Weighted clusters for a compass–Heisenberg-type model on the frustrated bilayer kagome lattice, K = (−1, −1, −1), J = 0.1

Spins 1/2 with Pauli matrices σ = (X, Y, Z) sit on the infinite frustrated bilayer kagome lattice. Its 2D cell has six sites (A1 to A6), and A3(−1,1) is A3 shifted by (−1,1) cells. Each cell's 27 bonds form three symmetry classes:
class 1, K₁ = −1: x-bonds A1–A3, A1–A3(−1,1), A1–A4, A1–A4(0,1), A3–A4, A3–A4(1,0); y-bonds A2–A5, A2–A5(1,−1), A2–A6, A2–A6(1,0), A5–A6, A5–A6(0,1) (in a layer, making separate nets)
class 2, K₂ = −1: z-bonds A1–A5, A2–A3, A4–A6 (rungs, making dimers)
class 3, K₃ = −1: z-bonds A1–A2, A1–A2(−1,1), A1–A6, A1–A6(0,1), A2–A4, A2–A4(1,0), A3–A5, A3–A5(1,−1), A3–A6, A3–A6(1,0), A4–A5, A4–A5(0,−1) (diagonals between the layers, making a connected net)
H = Σ K σᵞᵢσᵞⱼ + J Σ σᵢ·σⱼ counts each bond once, with J = 0.1. Here γ is the bond's own axis. Bound the ground-state energy per site, e.

Bounds are rounded outwards (lower ones down, upper ones up). Gaps and percentages come from the printed numbers.

Let k₁, k₂, k₃ be the means of ⟨σᵞσᵞ⟩ over each class and c₁, c₂, c₃ those of ⟨σ·σ⟩ over each class. Then e = −2k₁ − 0.5 k₂ − 2k₃ + 0.2 c₁ + 0.05 c₂ + 0.2 c₃. A symmetry that permutes the bonds' axes permutes X, Y and Z with them, by a rotation that includes time reversal if the permutation is odd. One bond is diagonal in Bell states, with levels 0.7, 1.1, −0.9, −0.9. Term by term, e ≥ −(9/2) × 0.9 = −4.0500.

Any state bounds e from above. These repeat a unit along the given cell vectors, perhaps with commuting or disjoint gates on top, so that interval arithmetic can evaluate them on the infinite lattice.
optimized unit | repeated by | e ≤
six unentangled spins | (1,0) (0,1) | −2.05 + 10⁻⁶
six spins with 27 commuting gates exp(−iθSᶻSᶻ), one a bond, in local axes | (1,0) (0,1) | −2.1787
one 12-site cluster | (1,0) (1,−2) | −2.1264
one 14-site and one 10-site cluster joined by five 4-site gates | (2,−2) (1,1) | −2.1611

For Anderson's cluster bound, spread one cell's total couplings, −12 for k₁, −3 for k₂, −12 for k₃, 1.2 for c₁, 0.3 for c₂ and 1.2 for c₃, over the matching terms in a cluster, to make an operator W. Averaged over its symmetry copies, ⟨W⟩ = 6e in the ground state, so e ≥ λ/6 for its lowest eigenvalue λ. The weights can be tuned, and other terms added with weights that cancel over equivalent places, since neither changes that average. These are six of 49 clusters tried with tuned weights, each the best trade-off of bound and simplicity in its size range, except III, picked as a weaker contrast:
I, a 5-site simplex: A1, A2, A4, A5, A6
II, A1 with six of its nine neighbours: A1, A3(−1,1), A4(0,1), A5, A2(−1,1), A6(0,1), A3
III, a tetrahedron with four of its ten neighbours: A1, A2, A3, A5, A4(1,0), A4(0,1), A6(1,0), A6(0,1)
IV, A1 with eight of its nine neighbours: A1, A3(−1,1), A4(0,1), A5, A2(−1,1), A6(0,1), A3, A4, A2
V, a class-2 bond with its eight neighbours: A1, A5, A2, A3, A4, A6, A4(0,1), A6(0,1), A2(−1,1), A3(−1,1)
VI, A1 with its nine neighbours and four further sites: A1, A5, A3, A4, A4(0,1), A3(−1,1), A2, A6, A6(0,1), A2(−1,1), A3(−1,0), A3(0,1), A4(1,0), A4(−1,1)

The table has certified lower bounds on e, with the number of free weights in brackets. The gap is from a row's best bound to the best trial state's energy, relative to that energy's magnitude, 2.1787.
cluster | sites | bonds by class | equal weights | tuned weights | added pair terms | added four-site terms | gap | seconds
I | 5 | 4+2+4 | −2.5116 | −2.4937 (6) | −2.3900 (14) | −2.3885 (33) | 9.6% | 0.1
II | 7 | 7+3+7 | −2.3608 | −2.3393 (28) | −2.3310 (60) | not run | 7.0% | 0.6
III | 8 | 6+4+6 | −2.4074 | −2.3666 (6) | −2.3665 (12) | −2.3664 (84) | 8.6% | 0.5
IV | 9 | 10+4+10 | −2.3222 | −2.2708 (42) | −2.2548 (112) | not run | 3.5% | 34
V | 10 | 12+5+12 | −2.2888 | −2.2442 (6) | −2.2422 (11) | not run | 2.9% | 1
VI | 14 | 16+5+16 | −2.2816 | −2.2186 (16) | −2.2061 (58) | not run | 1.3% | 53
On VI, tuned weights close 61% of the gap from −2.2816 and added pair terms 12%. The 7 sites of II beat the 8 of III by 0.0354.

Number the sites of V from 1 to 10. Each row's terms share its weight evenly.
for | terms | equal weight | mean in a ground state of that W | tuned weight
k₁ | 1–4, 1–5, 1–7, 1–10, 2–3, 2–6, 2–8, 2–9 | −8 | 0.304 | −11.6
k₁ | 3–6, 4–5, 7–10, 8–9 | −4 | 0.359 | −0.4
k₂ | 1–2 | −0.6 | 0.779 | −3.1
k₂ | 3–4, 5–6, 7–8, 9–10 | −2.4 | 0.834 | 0.1
k₃ | 1–3, 1–6, 1–8, 1–9, 2–4, 2–5, 2–7, 2–10 | −8 | 0.804 | −12.1
k₃ | 3–5, 4–6, 7–9, 8–10 | −4 | 0.837 | 0.1
c₁ | 1–4, 1–5, 1–7, 1–10, 2–3, 2–6, 2–8, 2–9 | 0.8 | 0.972 | −1.8
c₁ | 3–6, 4–5, 7–10, 8–9 | 0.4 | 1.000 | 3
c₂ | 1–2 | 0.06 | 0.760 | 0.1
c₂ | 3–4, 5–6, 7–8, 9–10 | 0.24 | 0.827 | 0.2
c₃ | 1–3, 1–6, 1–8, 1–9, 2–4, 2–5, 2–7, 2–10 | 0.8 | 0.792 | 1
c₃ | 3–5, 4–6, 7–9, 8–10 | 0.4 | 0.831 | 0.2
Equal weights let k₁ be 0.304 on 1–4 but 0.359 on the equivalent 3–6. Tuning gives these two terms the weights −1.5 and −0.10, and both means become 0.310 in a mixture of the tuned W's lowest states. With these rounded weights, interval Cholesky factorization proves W ≥ −13.4651, so e ≥ −2.2442.

That optimum still tells apart operators that the lattice makes equivalent. Added terms equalize the set below, the best of up to four tried, using one of the five further free weights.
added terms | mean beforehand | weight
X₂X₆, X₂X₈, X₂X₃, X₂X₉, Y₁Y₄, Y₁Y₅, Y₁Y₇, Y₁Y₁₀ | −0.143 | 1.76
X₃X₆, X₈X₉, Y₄Y₅, Y₇Y₁₀ | −0.155 | −1.76
The twelve earlier weights are now −8.958, −3.042, −2.403, −0.597, −11.548, −0.452, −3.787, 4.987, 0.011, 0.289, 1.037, 0.163. With this rounding, W ≥ −13.4546, so e ≥ −2.2425, a gain of 0.0017. The table's −2.2422 comes from a separate certificate, with all eleven free weights tuned to seven decimals.

The best lower bound is the table's entry for VI with added pair terms, whose certificate isn't printed. So −2.2061 ≤ e ≤ −2.1787, which is 0.1287 to 0.1561 below the unentangled state's −2.05.
uncertified mean | optimum of cluster VI | best trial state | difference × coefficient in e
k₁ | 0.2326 | 0.1339 | 0.1974
k₂ | 0.8603 | 0.9353 | −0.0375
k₃ | 0.8595 | 0.9353 | −0.1516
c₁ | 0.9806 | 0.9671 | −0.0027
c₂ | 0.8503 | 0.9353 | 0.0043
c₃ | 0.8490 | 0.9353 | 0.0173
The last column adds up to 0.0272, which differs from cluster VI's gap of 0.0274 owing to rounding.

Retuning cluster V, without added terms, at other values of J gives these bounds, beside some of its uncertified means:
J | e ≥ | c₁ | c₂ | c₃
−0.5 | −4.8358 | 1.00 | 0.97 | 0.97
−0.3 | −3.9540 | 1.00 | 0.96 | 0.96
−0.1 | −3.0830 | 1.00 | 0.92 | 0.92
0.3 | −1.7170 | 0.99 | −0.37 | −0.33
0.5 | −1.6199 | 0.99 | −0.89 | −0.82
0.9 | −1.9039 | 0.90 | −0.91 | −1.26
Used as a trial state at another J, the original ground state has energy e + (2c₁ + 0.5 c₂ + 2c₃)(J − 0.1), which can't be below that row's bound. Since e ≤ −2.1787, J = 0.3 gives 2c₁ + 0.5 c₂ + 2c₃ ≥ (−1.7170 + 2.1787)/0.2 ≥ 2.308 and J = −0.5 gives 2c₁ + 0.5 c₂ + 2c₃ ≤ (−4.8358 + 2.1787)/(−0.6) ≤ 4.429.